The π population of B2 in NH₂BHNHBH₂ from density matrices under an energy cap

B₂H₆N₂ is the planar all-trans zigzag NH₂–BH–NH–BH₂, numbered 1 to 4 in that order. Its chain bonds lie in the yz plane at ±30° to +y, with the even atoms towards +z, and all its angles are 120°. It has N1–B2 = 1.41, B2–N3 = 1.45, N3–B4 = 1.41, N–H = 1.01 and B–H = 1.19 Å. Ĥ is the Coulomb Hamiltonian of 4 π electrons (26 more are frozen) in 4 orbitals: π₁² π₂² of Hartree–Fock (RHF) in cc-pVDZ, and the 2 virtual π combinations closest to the STO-3G space. Its rounded integrals define a finite-basis problem, not the continuum one. Energies are in mEh, with totals counted from E(RHF) = −161.883 Eh. The Fock levels are π₁ −473 (44% on N3), π₂ −398 (57% on N1), π₃ 255 (65% on B4) and π₄ 366 (53% on B2). Percentages are uncertified weights of orbitals on atoms and, below, of vectors in excitations i → a of the RHF determinant (only the largest are listed).

ψ is the lowest of 20 ¹A′ states (in Cs), and A is the π population of B2, the number of electrons in its atomic orbital. Operators are projected on these states. Atomic orbitals are the valence STO-3G functions, projected on the active orbitals and Löwdin-orthogonalized. Enclose ⟨A⟩ in ψ by semidefinite programs over the 86 elements of the one- and two-electron density matrices, given the electron number N, the spin S and an upper bound U on the energy. Bounds are rounded outwards. Widths are taken from the printed bounds; other table entries, intermediate steps and diagnostics use unrounded values.

The one-electron matrix of A has the rounded eigenvalues 0 (×3), 1. Filling the unrounded ones from either end with 2 pairs gives A₋ = 0 ≤ A ≤ A₊ = 2. Shell by shell, RHF gives 2×0.1918 (π₁) + 2×0.0095 (π₂) ≈ 0.403. Every state has ⟨O†O⟩ ≥ 0 for O ~ aa (D), a†a† (Q) and a†a (G), and ⟨O†O + OO†⟩ ≥ 0 for aaa (T1) and a†aa (T2). For O ~ a†a that keep its spin and spatial symmetry, the eigenstate ψ also obeys 6 Brillouin equations ⟨[Ĥ, O]⟩ = 0 (B) and, being the lowest, stability, ⟨[O†, [Ĥ, O]]⟩ ≥ 0 (St). So ⟨A⟩ lies between the extremes of A over all density matrices that pass these tests and have ⟨Ĥ⟩ ≤ U; no gap is needed. With U = −10.22, from full CI, verified dual solutions give these intervals, whose widths are in units of 0.0256, the distance from RHF's 0.4025 to the uncertified true 0.4281:
conditions | largest block | seconds | energy ≥ | ⟨A⟩ | width
D and occupations ≤ 2 | 10 | 0.14 | −783 | [A₋, 1.45] | 57
DQ | 10 | 0.095 | −15.4 | [0.33, 0.56] | 9.0
DQG | 16 | 0.14 | −10.74 | [0.395, 0.466] | 2.8
DQG + B | 16 | 0.15 | −10.74 | [0.419, 0.442] | 0.90
DQG + T1 + T2 | 64 | 0.74 | −10.228 | [0.4240, 0.4322] | 0.32
DQG + T1 + T2 + B | 64 | 0.77 | −10.228 | [0.4268, 0.4294] | 0.10

B removes 68% of the DQG width. It cannot raise the energy bound, since the relaxed set is closed under orbital rotations. T1 and T2 take the distance from that bound to U from 0.52 to 0.008, for which a square-root law predicts a width of 0.071×√(0.008/0.52) ≈ 0.0088; it is 0.0082. Keeping occupations between 0 and 2, DQG + B gives [0.416, 0.456] without D, [0.417, 0.459] without Q and [0.412, 0.485] without G.

On states of this N and S, with the squares O†O sorted by O's spin, the DQG certificates read, with rounded multipliers, A − 0.395 ⪰ 0.0335(U − Ĥ) + squares, whose mean in ψ includes 37% from triplet G, 28% from singlet Q and 24% from singlet G; and 0.466 − A ⪰ 0.0351(U − Ĥ) + squares, whose mean in ψ includes 33% from triplet G, 33% from singlet Q and 22% from singlet G. DQG's extreme one-electron density matrices (uncertified) differ most in:
element | of A | at the minimum | in ψ | at the maximum
π₁–π₄ | 0.318 | −0.001 | 0.028 | 0.059
π₁–π₃ | 0.229 | −0.030 | −0.005 | 0.023
π₂–π₄ | 0.071 | −0.006 | 0.002 | 0.010
π₂–π₃ | 0.051 | 0.033 | 0.037 | 0.048
The minimum has |⟨[Ĥ, O]⟩| = 37 for the rotation of π₁ into π₄, and a violated doublet T2 condition, led by a†(π₄) a(π₃) a(π₁). The maximum has |⟨[Ĥ, O]⟩| = 37 for the rotation of π₁ into π₄, and a violated doublet T2 condition, led by a†(π₁) a(π₂) a(π₄).

Looser caps give these intervals, beside the extremes over genuine states under the same cap:
cap U | all ¹A′ states (uncertified) | DQG | DQG + B | DQG + B + St
none | – | [A₋, A₊] | [0.03, 1.99] | [0.29, 1.49]
0 (RHF) | [0.28, 0.59] | [0.27, 0.60] | [0.39, 0.50] | [0.397, 0.496]
−10.1 (CISD) | [0.411, 0.446] | [0.391, 0.470] | [0.418, 0.443] | [0.418, 0.443]
−10.22 (full CI) | [0.4240, 0.4322] | [0.395, 0.466] | [0.419, 0.442] | [0.419, 0.442]

Under the RHF and CISD caps, DQG + B gives a narrower interval than perfect knowledge of which density matrices belong to states would. With no cap, B and St leave 60% of DQG's interval, and B alone 98%. The RHF value, 0.40254, is first excluded by DQG + B, and DQG + T1 + T2 + B proves that correlation in this space raises ⟨A⟩ by 0.0242 to 0.0269.